Consistent marginals for the spin-(1, ½) XXZ chain with a field along z

Each cell n ∈ ℤ has spins aₙ and bₙ of lengths 1 and ½ (ħ = 1), and

H = Σₙ [aˣₙbˣₙ + aʸₙbʸₙ + bˣₙaˣₙ₊₁ + bʸₙaʸₙ₊₁ + 0.5 (aᶻₙbᶻₙ + bᶻₙaᶻₙ₊₁) − 0.75 (aᶻₙ + bᶻₙ)].

Bound the ground-state energy per cell, e, by requiring a cluster's density matrix to look translation invariant.

Gaps and percentages come from the printed, rounded numbers, unless stated otherwise.

On the consecutive sites a₁, b₁, a₂, b₂, a₃ (written a₁…a₃), sharing each term equally among its copies gives

K = (1/2) (aˣ₁bˣ₁ + aʸ₁bʸ₁ + aˣ₂bˣ₂ + aʸ₂bʸ₂ + bˣ₁aˣ₂ + bʸ₁aʸ₂ + bˣ₂aˣ₃ + bʸ₂aʸ₃) + (1/4) (aᶻ₁bᶻ₁ + aᶻ₂bᶻ₂ + bᶻ₁aᶻ₂ + bᶻ₂aᶻ₃) − (1/4) (aᶻ₁ + aᶻ₂ + aᶻ₃) − (3/8) (bᶻ₁ + bᶻ₂),

whose translates add up to H. The lowest sectors of K begin at −1.340 for total Sᶻ = 0 (26 states), −1.541 for 1 (22) and −1.65833 for 2 (13). So e ≥ −1.6584 (bounds are verified and rounded outwards). Averaged over translations, the true state has the same reduced density matrix (marginal) on a₁b₁a₂ and a₂b₂a₃, and minimizing ⟨K⟩ under that condition raises the bound to −1.5867. To see what matters, each row below requires one more operator to have the same mean on all its copies in the cluster. Each was picked for its gain and simplicity, from up to 13 tried at that step.

operator | copies' means in the previous optimal density matrix | e ≥ | part of the full gain so far | lost if only this row is dropped (from unrounded values)
aᶻₙ | 0.79, 0.60, 0.79 | −1.6460 | 17% | 43%
aˣₙbˣₙ + aʸₙbʸₙ | −0.56, −0.42 | −1.6049 | 75% | 4%
bˣₙaˣₙ₊₁ + bʸₙaʸₙ₊₁ | −0.45, −0.54 | −1.5915 | 93% | 0.6%
{bₙ·aₙ, aₙ·aₙ₊₁} (anticommutator) | −1.256, −1.309 | −1.5909 | 94% | 3%
(aᶻₙ)²bᶻₙ | −0.156, −0.137 | −1.5899 | 96% | 2%
(aᶻₙ)²bᶻₙaᶻₙ₊₁ | −0.202, −0.192 | −1.5891 | 97% | 2%
bᶻₙaᶻₙ₊₁ | −0.175, −0.185 | −1.5885 | 97% | 0.8%

The multipliers of these conditions add terms that cancel between translates. Rounded, they give the certificate

K′ = 0.2 (aˣ₁bˣ₁ + aʸ₁bʸ₁) + 0.8 (aˣ₂bˣ₂ + aʸ₂bʸ₂) + 0.6 (bˣ₁aˣ₂ + bʸ₁aʸ₂) + 0.4 (bˣ₂aˣ₃ + bʸ₂aʸ₃) + 0.25 aᶻ₁bᶻ₁ + 0.25 aᶻ₂bᶻ₂ + 0.35 bᶻ₁aᶻ₂ + 0.15 bᶻ₂aᶻ₃ − 0.1 aᶻ₁ − 0.6 aᶻ₂ − 0.05 aᶻ₃ − 0.375 bᶻ₁ − 0.375 bᶻ₂ + 0.1 {b₁·a₁, a₁·a₂} − 0.1 {b₂·a₂, a₂·a₃} − 0.15 (aᶻ₁)²bᶻ₁ + 0.15 (aᶻ₂)²bᶻ₂ − 0.25 (aᶻ₁)²bᶻ₁aᶻ₂ + 0.25 (aᶻ₂)²bᶻ₂aᶻ₃.

The lowest sectors of K′ begin at −1.546 for total Sᶻ = 0, −1.586 for 1 and −1.5918 for 2. So e ≥ −1.5918. The last row's −1.5885 uses the multipliers before rounding, and the full −1.5867 uses all the conditions, in separate certificates.

Matrix-product states of bond dimension χ give e ≤ −1.544 (χ = 2), −1.561 (χ = 4) and −1.5625 (χ = 8 to 32). The best product state found has −1.2541, so the correlation energy is about 0.3084. The table's three lower bounds impose no condition, equal means for the terms of H, and equal marginals. The gap from the third to −1.5625 is given relative to the correlation energy.

best cluster tried of each length | states | no condition | terms of H | marginals | gap | time
a₁b₁a₂ | 18 | −1.705 | −1.705 | −1.705 | 46% | 0.04 s
a₁…b₂ | 36 | −1.743 | −1.633 | −1.633 | 23% | 0.08 s
a₁…a₃ | 108 | −1.6584 | −1.5908 | −1.5867 | 7.8% | 0.1 s
a₁…b₃ | 216 | −1.671 | −1.586 | −1.585 | 7.3% | 0.2 s
a₁…a₄ | 648 | −1.635 | −1.574 | −1.5716 | 3.0% | 1 s

Hence −1.5716 ≤ e ≤ −1.5625. The lower bound comes from the marginals on a₁…a₄, by a separate certificate that is not printed. On a₁…a₄, operators outside H close 21% of the gap left at −1.574.

uncertified mean (a selection) | optimum on 5 spins | on 7 | trial state
aˣₙbˣₙ + aʸₙbʸₙ | −0.506 | −0.502 | −0.492
bˣₙaˣₙ₊₁ + bʸₙaʸₙ₊₁ | −0.506 | −0.502 | −0.492
aᶻₙbᶻₙ | −0.183 | −0.192 | −0.203
bᶻₙaᶻₙ₊₁ | −0.183 | −0.192 | −0.203
aᶻₙ | 0.614 | 0.604 | 0.619
bᶻₙ | −0.091 | −0.104 | −0.119
{bₙ·aₙ, aₙ·aₙ₊₁} | −1.304 | −1.268 | −1.227
(aᶻₙ)²bᶻₙ | −0.148 | −0.151 | −0.161

The optimum has entropy 0.92 bits on a₁…a₃ but 1.38 on a₁b₁a₂, a drop that no translation-invariant state can have. On a₁…a₄ the drop is 0.47 bits.

With coefficient g on O = aᶻₙ + bᶻₙ, equal marginals within a₁…b₃ and freshly optimized trial states with χ ≤ 16 give:

g | e ≥ | e ≤ | product state | gap | ⟨O⟩ at the optimum | in the trial state
−0.375 | −1.398 | −1.375 | −1.068 | 7.5% | 0.500 | 0.488
−0.75 | −1.585 | −1.5625 | −1.2541 | 7.3% | 0.500 | 0.500
−1.125 | −1.779 | −1.758 | −1.533 | 9.3% | 0.657 | 0.632
−1.5 | −2.076 | −2.039 | −1.896 | 26% | 0.833 | 0.854
−2.25 | −2.875001 | −2.874999 | −2.875000 | too little correlation energy | 1.500 | 1.500